Certifying the spin gap of a C₉H₉ radical with one triangle in the Hubbard model

The molecule is C₉H₉, with the SMILES [CH2]C1=C(C=CC=C)C1=C. Its nine carbons, numbered in that order, have one π orbital each, and the nine bonds are 1–2–…–7, 8–9, 2–8 and 3–8. The Hamiltonian is H = −t Σ hᵢⱼ + U Σ nᵢ↑nᵢ↓, where hᵢⱼ = Σσ (c†ᵢσ cⱼσ + h.c.) hops along a bond. Here t = 1 and U = 4, so energies are in units of t.

For nine π electrons in this finite lattice model, E(S) is the lowest energy with total spin S. Which spin lies lowest, and by how much?

Bounds are rounded outwards (lower ones down, upper ones up). Gaps and percentages come from the rounded numbers.

The Hückel levels are −2.4458, −1.6180, −0.7968, −0.6180, 0, 0.6180, 1.3703, 1.6180 and 1.8723, so nine free electrons leave an open shell, with one in the orbital at 0. That level is spanned by |1⟩ − |3⟩ + |5⟩ − |7⟩ + |9⟩. The odd ring on atoms 2, 3 and 8 puts the graph outside Lieb's theorem. The table has the first four of the five possible spins.

S | multiplets | free electrons | E(S) ≤ (numerical eigenvector)
1/2 | 8,820 | −10.96 | −4.960
3/2 | 5,760 | −9.72 | −4.305
5/2 | 1,215 | −7.55 | −3.332
7/2 | 80 | −4.32 | −1.884

The trial states suggest Δ = E(3/2) − E(1/2) ≈ 0.655, but a positive lower bound on Δ needs a lower bound on E(3/2) above −4.960. We minimize ⟨H⟩ over moments for which ⟨A†B⟩ is a positive semidefinite matrix, and verify the dual solution in interval arithmetic. The sector enters as ⟨A†Z⟩ = 0 for Z = Σnᵢ − 9 and the total Sᶻ − S and S⁺, which annihilate a multiplet's top state. Moments are averaged over the symmetry (1↔9, 2↔8). Rung 0 draws A and B from 1, cᵢσ, nᵢ, nᵢ↑nᵢ↓, cᵢ↑cᵢ↓ and the spins Sᵢ, and each later rung adds a family, all together with adjoints, spin-rotated images and i ↔ j.

rung | added | moments | seconds | E(1/2) ≥ | E(3/2) ≥ | Δ ≥ | Δ ≤
0 | – | 327 and 327 | 0.3 | −10.912 | −9.558 | −4.598 | 6.607
1 | nᵢ↓cᵢ↑ on the 9 atoms | 467 and 467 | 0.5 | −5.748 | −5.128 | −0.168 | 1.443
2 | Sᶻᵢcⱼ↑ + S⁻ᵢcⱼ↓ on the 9 bonds | 941 and 941 | 2.2 | −5.240 | −4.623 | 0.337 | 0.935
3 | Sᶻᵢcₖ↑ + S⁻ᵢcₖ↓ on the 9 pairs i, k two bonds apart | 1704 and 1704 | 7.7 | −5.124 | −4.560 | 0.400 | 0.819
4 | c†ⱼ↓cᵢ↑cᵢ↓ on the 9 bonds | 2599 and 2599 | 23 | −5.111 | −4.531 | 0.429 | 0.806
5 | c†ᵢσ cⱼσ′ and cᵢσ cⱼσ′ on the 9 bonds | 3103 and 3103 | 34 | −5.095 | −4.487 | 0.473 | 0.790
6 | nᵢcⱼ↑ on the 9 bonds | 4171 and 4171 | 86 | −5.066 | −4.451 | 0.509 | 0.761

Rung 2 is the first to prove Δ > 0, and the last bracket is 38% as wide as the expected gap. For the other spins, rung 1 without the condition on S⁺ gives E(S) ≥ −4.024 for all S ≥ 5/2. So the ground state is a doublet, and these bounds put every other spin at least 0.509 higher. The differences of each rung's two lower bounds, 0.620, 0.617, 0.564, 0.580, 0.608 and 0.615 from rung 1 on, are only estimates. At rung 3, a rotation-invariant mixture with only ⟨S²⟩ ≥ 15/4 has 813 moments and gives E(3/2) ≥ −5.139, a loss of 0.579. Keeping Sᶻ = 3/2 but dropping the condition on S⁺ gives −4.561, a loss of 0.001.

Some uncertified moments at rung 6, beside the symmetry-averaged trial states', are:

moment | S = 1/2, optimum | S = 1/2, trial | S = 3/2, optimum | S = 3/2, trial
⟨Sᶻ₁⟩ | 0.117 | 0.109 | 0.334 | 0.408
⟨Sᶻ₂⟩ | −0.039 | −0.055 | 0.064 | 0.088
⟨Sᶻ₃⟩ | 0.153 | 0.196 | 0.131 | 0.121
⟨Sᶻ₄⟩ | −0.074 | −0.108 | 0.089 | −0.022
⟨Sᶻ₅⟩ | 0.158 | 0.206 | 0.177 | 0.238
⟨Sᶻ₆⟩ | −0.064 | −0.093 | 0.005 | −0.097
⟨Sᶻ₇⟩ | 0.172 | 0.191 | 0.300 | 0.268
⟨h₁₂⟩ | 1.218 | 1.257 | 0.771 | 0.599
⟨h₂₃⟩ | 0.699 | 0.664 | 0.625 | 0.482
⟨h₂₈⟩ | 0.564 | 0.540 | 0.891 | 1.152
⟨h₃₄⟩ | 1.000 | 0.985 | 1.011 | 1.220
⟨h₄₅⟩ | 1.037 | 1.009 | 0.848 | 0.793
⟨h₅₆⟩ | 0.870 | 0.830 | 0.987 | 0.955
⟨h₆₇⟩ | 1.171 | 1.210 | 0.912 | 1.099
electrons per orbital at −0.7968 | 1.662 | 1.649 | 1.481 | 1.625
electrons per orbital at −0.6180 | 1.639 | 1.653 | 1.241 | 1.047
electrons per orbital at 0.0000 | 0.991 | 0.991 | 1.016 | 1.022
electrons per orbital at 0.6180 | 0.415 | 0.401 | 0.817 | 0.839
electrons per orbital at 1.3703 | 0.239 | 0.256 | 0.357 | 0.389

For other values of U the first rungs give these lower bounds on Δ.

U | E(1/2) ≤ | E(3/2) ≤ | difference | rung 1 | rung 2 | rung 3 | rung 4
1 | −8.925 | −7.912 | 1.013 | 0.837 | 0.947 | 0.962 | 0.976
2 | −7.263 | −6.395 | 0.868 | 0.395 | 0.684 | 0.717 | 0.748
8 | −2.826 | −2.437 | 0.389 | −0.396 | 0.125 | 0.202 | 0.217
16 | −1.470 | −1.265 | 0.205 | −0.292 | 0.057 | 0.113 | 0.117